Lehmann's bounds on two ¹A₁ levels of two electrons on charges 1, 1/2 and 1 (isosceles triangle with apex angle 90°, R = 3 bohr)

Two electrons move in the continuum around fixed point charges: X(1) and X(3) are each a distance R from X(2), at an angle of 90°, where R = 3. In atomic units Ĥ = h₁ + h₂ + 1/r₁₂, with h = −∇²/2 − 1/r_X(1) − (1/2)/r_X(2) − 1/r_X(3). Energies omit the Coulomb energy among the centres, 2·(1/2)/3 + 1/4.243 ≈ 0.569. The point group is C2v, with X(1) at (0, 2.12, −0.42), X(2) at (0, 0, 1.70) and X(3) at (0, −2.12, −0.42). In the sector ¹A₁ (totally symmetric), the levels are E₀ ≤ E₁ ≤ …, with each multiplet counted once. Enclose the lowest few together.

Energy bounds are rounded outwards (lower ones and ρ down, upper ones up), and certified gaps are rounded up. The height above E₀ and its percentage come from the printed bounds.

The states of h below −0.15 are counted by the eigenvalues above 1 of its Birman–Schwinger kernel. Expanding that in 1518 Sturmians, with a bound on the rest, shows that eigenvalue number 30 is at most 0.977, so there are only 29: 12×a₁ + 7×b₂ + 7×b₁ + 3×a₂. Gaussian orbitals |i⟩ approximate those, and 3×a₁ + 2×b₂ + a₂ + b₁ more allow for correlation. Bounds on their residuals prove h ≥ Σ eᵢ|i⟩⟨i| − 0.15(1 − P), where P projects on all 36. These are the main ones used below, with their radius about the centre of charge, their mean inverse distance from each kind of centre (which shows where they sit) and their e:

orbital | √⟨r²⟩ | ⟨1/r_X(1)⟩ | ⟨1/r_X(2)⟩ | e
1a₁ | 2.34 | 0.58 | 0.43 | −0.9695
1b₂ | 2.68 | 0.67 | 0.33 | −0.8557
2a₁ | 2.98 | 0.37 | 0.64 | −0.5911
3a₁ | 3.7 | 0.36 | 0.28 | −0.4351
4a₁ | 5.1 | 0.25 | 0.23 | −0.3907
5a₁ | 5.3 | 0.21 | 0.25 | −0.3008
6a₁ | 6.7 | 0.18 | 0.24 | −0.2761

Without repulsion a configuration has its bare energy, the sum of its e. A state with an electron outside P is only known to lie above −0.9695 − 0.15 = −1.1195, a ceiling on every bound from these orbitals. Bazley's projection restores part of the repulsion: by Cauchy–Schwarz, 1/r₁₂ is at least the operator that is (Q r₁₂ Q)⁻¹ on a set Q of configurations and 0 elsewhere, so that replacement lowers every level.

Alone in Q, a configuration is lifted by 1/⟨r₁₂⟩, which is less than its true ⟨1/r₁₂⟩, while the others stay at their bare energies. The lowest few are:

sector | configuration | bare | ⟨r₁₂⟩ | bare + 1/⟨r₁₂⟩ | ⟨1/r₁₂⟩
¹A₁ | (1a₁)² | −0.9695 − 0.9695 = −1.9390 | 3.002 | −1.61 | 0.451
¹A₁ | (1b₂)² | −0.8557 − 0.8557 = −1.7114 | 3.322 | −1.41 | 0.464
¹A₁ | 1a₁ 2a₁ | −0.9695 − 0.5911 = −1.5606 | 3.262 | −1.25 | 0.414
¹A₁ | 1a₁ 3a₁ | −0.9695 − 0.4351 = −1.4046 | 3.895 | −1.15 | 0.365
¹A₁ | 1a₁ 4a₁ | −0.9695 − 0.3907 = −1.3602 | 5.164 | −1.17 | 0.256
¹A₁ | 1a₁ 5a₁ | −0.9695 − 0.3008 = −1.2703 | 5.404 | −1.09 | 0.223
¹A₁ | 1a₁ 6a₁ | −0.9695 − 0.2761 = −1.2456 | 6.717 | −1.10 | 0.192

That projection supplies a ρ ≤ Eₙ. Take the lowest n Ritz functions ψ of K correlated Gaussians, with upper bounds λ and residuals r = (Ĥ − λ)ψ. If their matrix of (Ĥ − x)(Ĥ − ρ) has k negative eigenvalues, then at least k levels lie between x and ρ, so Eₙ₋ₖ > x. That is Lehmann's bound. Even with half its kinetic energy, h is certified to stay above −1.54. So with T the electrons' kinetic energy and any s > 0, Ĥ + c ≥ (T + s)/2 for c = 3.08 + s/2. Dividing the product by Ĥ + c gives a weighted bound, in which (ρ + c)μ takes the place of ‖r‖² when x is near λ, for a certified μ ≥ 2⟨r|(T + s)⁻¹|r⟩. For comparison, "one by one" estimates the gap from applying that to single functions from the top down, each taking as its ρ the better of the result for the level above and Bazley's bound on it.

¹A₁ has 15·16/2 (a₁⊗a₁) + 9·10/2 (b₂⊗b₂) + 8·9/2 (b₁⊗b₁) + 4·5/2 (a₂⊗a₂) = 211 configurations. With Q made from the lowest orbitals:

orbitals | size of Q | E₀ ≥ | E₁ ≥ | E₂ ≥
1 | 1 | −1.7114 | −1.6060 | −1.5606
2 | 2 | −1.6202 | −1.5606 | −1.4046
3 | 4 | −1.6191 | −1.4046 | −1.3602
4 | 5 | −1.6185 | −1.4046 | −1.3602
6 | 12 | −1.6133 | −1.3391 | −1.2703
9 | 18 | −1.6133 | −1.3354 | −1.2703
13 | 34 | −1.6128 | −1.3347 | −1.2228
29 | 140 | −1.6115 | −1.3323 | −1.2214
32 | 175 | −1.6083 | −1.3285 | −1.2198
36 | 211 | −1.6074 | −1.3233 | −1.2176

Take n = 2, ρ = −1.218, s = 1 and c = 3.58. In brackets is each Ritz value's gap to its weighted lower bound, with both rounded outwards:

K | λ₀ | λ₁ | seconds
8 | −1.594 (0.197) | −1.297 (0.392) | 0.5
16 | −1.6005 (0.0321) | −1.307 (0.160) | 1.1
32 | −1.6024 (0.0064) | −1.310 (0.037) | 2.5
64 | −1.60285 (0.00088) | −1.3112 (0.0063) | 7.0
128 | −1.60290 (0.00014) | −1.31134 (0.00098) | 22
256 | −1.602915 (0.000016) | −1.311362 (0.000093) | 80

At K = 256, the certified gaps compare with the estimates from the matrix's diagonal alone:

level | ‖r‖²/(ρ − λ) | unweighted gap | μ(ρ + c)/(ρ − λ) | weighted gap | one by one
E₀ | 0.00806/0.384915 ≈ 0.021 | 0.022 | 2.44×10⁻⁶·2.362/0.384915 ≈ 1.5×10⁻⁵ | 0.000016 | 1.9×10⁻⁵
E₁ | 0.00746/0.093362 ≈ 0.080 | 0.080 | 3.66×10⁻⁶·2.362/0.093362 ≈ 9.3×10⁻⁵ | 0.000093 | 9.3×10⁻⁵

level | leading configurations (uncertified) | best enclosure | height above E₀
E₀ | (1a₁)² 76%, (1b₂)² 20% | [−1.602931, −1.602915] | —
E₁ | (1b₂)² 45%, 1a₁ 2a₁ 27% | [−1.311455, −1.311362] | [0.291460, 0.291569] (±0.019%)